Chiral 4-state clock chain, with J₁, J₂ and D₂

An infinite chain has angles φ that are multiples of 90°. The energy is the sum over i of w = J₁·cos(φᵢ − φᵢ₋₁) + J₂·cos(φᵢ − φᵢ₋₂) + D₂·cos(φᵢ − φᵢ₋₂ − 90°). Bound the least energy per site, E₀, over all sequences, for (J₁, J₂, D₂) = (−1, 1, 2), (2, 3, −2) and (−2, 2, −1).

Only the turns φᵢ − φᵢ₋₁ matter. Write each as a digit, in units of 90°. A sequence is a walk v → v′ on 4 states, the last symbol, and w(x) is the cost of appending x. For any function u, u(v′) − u(v) telescopes, so E₀ ≥ min [w + u(v′) − u(v)] over all steps. Any cycle's mean cost is an upper bound, and the best u reaches the minimum mean cycle.

For (−1, 1, 2), no step is cheaper than appending 0 to 3, so E₀ ≥ −1 − 2 = −3. Howard's policy iteration chooses one step p from each state, at first the cheapest. It keeps the best cycle, reroutes the states that miss it, and solves u(v) = w − (cycle mean) + u(v′) along p. The next round takes the steps of least w + u(v′). The table gives each round's p, after rerouting, and its u.

v | w(0) | w(1) | w(2) | w(3) | p₁ | u₁
0 | 0 | 2 | 0 | −2 | 3 | 0
1 | 1 | −1 | −1 | 1 | 2 | 2
2 | −2 | −2 | 2 | 2 | 0 | 1/2
3 | −3 | 1 | 3 | −1 | 0 | −1/2

Round 1: repeating (30) gives E₀ ≤ −5/2. Take u = u₁. Then no excess Δ = w + u(v′) − u(v) + 5/2 is negative:

v | u | Δ(0) | Δ(1) | Δ(2) | Δ(3)
0 | 0 | 5/2 | 13/2 | 3 | 0
1 | 2 | 3/2 | 3/2 | 0 | 1
2 | 1/2 | 0 | 2 | 9/2 | 7/2
3 | −1/2 | 0 | 6 | 13/2 | 3/2

Δ vanishes along 3 → 0 → 3, which repeats (03), so E₀ = (J₁ − 2D₂)/2 = −5/2. No other cycle ties. A cheapest fault, …(03) 3 (03)…, pays 3/2 on 3 → 3. Now vary J₂ alone. As E₀ is concave, certificates at the crossings and limits (not shown) prove the whole table.

a ground state | E₀ | range
(0) | J₂ − 1 | J₂ ≤ −3/2
(03) | −5/2 | −3/2 ≤ J₂ ≤ 5/2
(1) | −J₂ | J₂ ≥ 5/2

For (2, 3, −2), no step is cheaper than appending 2 to 0, so E₀ ≥ −2 − 3 = −5.

v | w(0) | w(1) | w(2) | w(3) | p₁ | u₁
0 | 5 | −2 | −5 | 2 | 1 | 1
1 | 0 | −3 | 0 | 3 | 1 | 0
2 | −1 | 2 | 1 | −2 | 0 | 3
3 | 4 | 3 | −4 | −3 | 2 | 2

Round 1: repeating (1) gives E₀ ≤ −3. Take u = u₁. Then no excess Δ = w + u(v′) − u(v) + 3 is negative:

v | u | Δ(0) | Δ(1) | Δ(2) | Δ(3)
0 | 1 | 8 | 0 | 0 | 6
1 | 0 | 4 | 0 | 6 | 8
2 | 3 | 0 | 2 | 4 | 0
3 | 2 | 6 | 4 | 0 | 0

Δ vanishes along 1 → 1, which repeats (1), so E₀ = −J₂ = −3. Other cycles, such as (3), (02) and (23), have no excess either. In all, 6 steps on 4 states lie on such cycles. The largest eigenvalue of their adjacency matrix is the root 1.8019 of x³ − x² − 2x + 1, whose logarithm, 0.589, is the residual entropy per site. Now vary D₂ alone.

a ground state | E₀ | range
(23) | D₂ − 1 | D₂ ≤ −2
(1) | −3 | −2 ≤ D₂ ≤ 2
(12) | −1 − D₂ | D₂ ≥ 2

For (−2, 2, −1), no step is cheaper than appending 0 to 2, so E₀ ≥ −2 − 2 = −4.

v | w(0) | w(1) | w(2) | w(3) | p₁ | u₁
0 | 0 | −1 | 0 | 1 | 1 | 0
1 | −3 | −2 | 3 | 2 | 0 | −1
2 | −4 | 1 | 4 | −1 | 0 | −2
3 | −1 | 2 | 1 | −2 | 0 | 1

Round 1: repeating (10) gives E₀ ≤ −2. Take u = u₁. Then no excess Δ = w + u(v′) − u(v) + 2 is negative:

v | u | Δ(0) | Δ(1) | Δ(2) | Δ(3)
0 | 0 | 2 | 0 | 0 | 4
1 | −1 | 0 | 0 | 4 | 6
2 | −2 | 0 | 4 | 6 | 4
3 | 1 | 0 | 2 | 0 | 0

Δ vanishes along 1 → 1, which repeats (1), so E₀ = −J₂ = −2. Other cycles, such as (3), (01) and (02), have no excess either. In all, 6 steps on 4 states lie on such cycles. The largest eigenvalue of their adjacency matrix is the root 1.8019 of x³ − x² − 2x + 1, whose logarithm, 0.589, is the residual entropy per site. Now vary D₂ alone.

a ground state | E₀ | range
(01) | D₂ − 1 | D₂ ≤ −1
(1) | −2 | −1 ≤ D₂ ≤ 1
(03) | −1 − D₂ | D₂ ≥ 1